Grand potential of free fermions on a two-dimensional net with coordination 3, 4 and 6 at T = 1/2

The infinite net has sites A, B, C and D in each cell (r₁,r₂). The bonds are A–B, A–B(1,0), A–D, A–D(0,−1), B–C, C–D, C–D(−1,0), D–D(0,1) and their translates, where a bare letter means cell 0. Spinless fermions hop with the one-particle matrix h, whose elements are −1 on every bond, at zero chemical potential. With Boltzmann's constant 1, bound W = −T ln 2 − Ω, where Ω is the grand potential per site.

Bounds are rounded outwards (lower ones down, upper ones up), and the gaps between them come from the printed numbers.

Over h's eigenvalues ε, Ω = ⟨ε⟩/2 − T⟨ln 2cosh(ε/2T)⟩. So W is the mean of g(x) = (1/2) ln cosh(√x) over the spectrum of x = h². As a sum of T ln(1 + x/ν²) over Matsubara frequencies ν, g has derivatives of alternating sign. The absolute entries of h map the site weights (3, 2, 2, 4) to (12, 8, 10, 18), at most 5 times as much, so x ≤ 25.

Summing the squares in a row of hᵏ gives the diagonal of h²ᵏ.
At A, h²: 4×1² = 4; h⁴: 4² + 2×2² + 10×1² = 34; h⁶: 11² + 9² + 2×7² + 2×3² + 9×2² + 16×1² = 370; h⁸: 34² + 2×21² + 19² + 2×17² + 3×15² + 4×13² + 10×4² + 16×3² + 6×2² + 12×1² = 4668.
At B, h²: 3×1² = 3; h⁴: 3² + 2×2² + 4×1² = 21; h⁶: 3×7² + 2×3² + 7×2² + 10×1² = 203; h⁸: 2×23² + 21² + 2×13² + 2×11² + 6×4² + 10×3² + 16×2² + 10×1² = 2339.
At C, h²: 3×1² = 3; h⁴: 3² + 2×2² + 8×1² = 25; h⁶: 2×9² + 7² + 2×3² + 5×2² + 22×1² = 271; h⁸: 25² + 2×21² + 4×15² + 4×13² + 2×5² + 6×4² + 4×3² + 22×2² + 18×1² = 3371.
At D, h²: 6×1² = 6; h⁴: 6² + 2×2² + 16×1² = 60; h⁶: 3×11² + 3×9² + 4² + 2×3² + 16×2² + 16×1² = 720; h⁸: 60² + 2×23² + 2×21² + 3×19² + 4×17² + 5×15² + 2×13² + 2×5² + 10×4² + 18×3² + 10×2² + 12×1² = 9666.

For k = 0, 1, …, the moments mₖ = ⟨xᵏ⟩ begin 1, 4, 35, 391, 5011, 70709, 1069613, 17005755. The means of (25 − x)xᵏ begin 21, 65, 484, 4764, 54566, 698112.

A Gauss, Radau or Lobatto rule replaces the spectrum by a few weighted nodes with the same moments up to order K, fixing none, one or both ends of x's range as nodes. The others are the roots of a polynomial that is orthogonal under the weight which vanishes at those ends. The rule integrates a Hermite interpolant of g, whose remainder has one sign, so rules with a node at 0 give lower bounds and the others upper bounds.
K = 1: Lobatto gives (21/25) g(0) + (4/25) g(25), so W ≥ 0.344.
   Gauss gives g(4), so W ≤ 0.663.
K = 2: Radau gives (19/35) g(0) + (16/35) g(35/4), so W ≥ 0.518.
   Radau gives (441/460) g(65/21) + (19/460) g(25) ≈ 0.52507 + 0.08895, so W ≤ 0.615.
K = 3: Lobatto gives 0.4908 g(0) + 0.4973 g(484/65) + 0.01188 g(25) ≈ 0 + 0.5072 + 0.0256, so W ≥ 0.532.
   Gauss, from the roots of 19x² − 251x + 339, gives 0.7565 g(1.527) + 0.2435 g(11.68) ≈ 0.236 + 0.332, so W ≤ 0.568.
K = 4: Radau, from the roots of 339x² − 6359x + 22504, gives 0.39695 g(0) + 0.47975 g(4.733) + 0.12330 g(14.025) ≈ 0 + 0.3587 + 0.1882, so W ≥ 0.546.
   Radau, from the roots of 5939x² − 68584x + 75404, gives 0.7022 g(1.231) + 0.2935 g(10.32) + 0.004310 g(25) ≈ 0.1824 + 0.3699 + 0.0093, so W ≤ 0.562.
K = 5: Lobatto, from the roots of 37702x² − 620507x + 1857124, gives 0.3643 g(0) + 0.4638 g(3.933) + 0.17010 g(12.526) + 0.001826 g(25) ≈ 0 + 0.3035 + 0.2421 + 0.0039, so W ≥ 0.5495.
   Gauss, from the roots of 8933x³ − 218259x² + 1262682x − 904466, gives 0.6063 g(0.8318) + 0.3342 g(7.613) + 0.05951 g(15.99) ≈ 0.1117 + 0.3459 + 0.0984, so W ≤ 0.5560.

Gaps are relative to the last row's midpoint, W ≈ 0.554, and some odd K are skipped.
K | W ≥ | W ≤ | gap/W
6 | 0.5525 | 0.5552 | 0.49%
7 | 0.5530 | 0.5542 | 0.22%
8 | 0.55355 | 0.55405 | 0.090%
10 | 0.55374 | 0.55385 | 0.020%
12 | 0.553778 | 0.553800 | 0.0040%
14 | 0.5537853 | 0.5537901 | 0.00087%
16 | 0.55378675 | 0.55378775 | 0.00018%
17 | 0.55378689 | 0.55378737 | 8.7×10⁻⁵%
These rules and 20 exact moments took 0.2 s. The high-temperature series begins 1 − 35/24 + 391/90 − 85187/5040 ≈ −13.02, with growing terms. Over a range of T, K = 8 gives:
T | W ≥ | W ≤
2 | 0.230649 | 0.230650
1 | 0.389633 | 0.389637
1/2 | 0.55355 | 0.55405
1/4 | 0.6726 | 0.6795
1/8 | 0.739 | 0.760

The derivatives of ½√x tanh(√x/2T) and of √x alternate too. At K = 17, the first gives the energy −0.7662060 ≤ ⟨H − μN⟩ ≤ −0.7662001 per site, hence for the entropy s = (⟨H − μN⟩ − Ω)/T, 0.268308 ≤ s ≤ 0.268322. The second gives −0.8378 ≤ Ω ≤ −0.8283 at T = 0.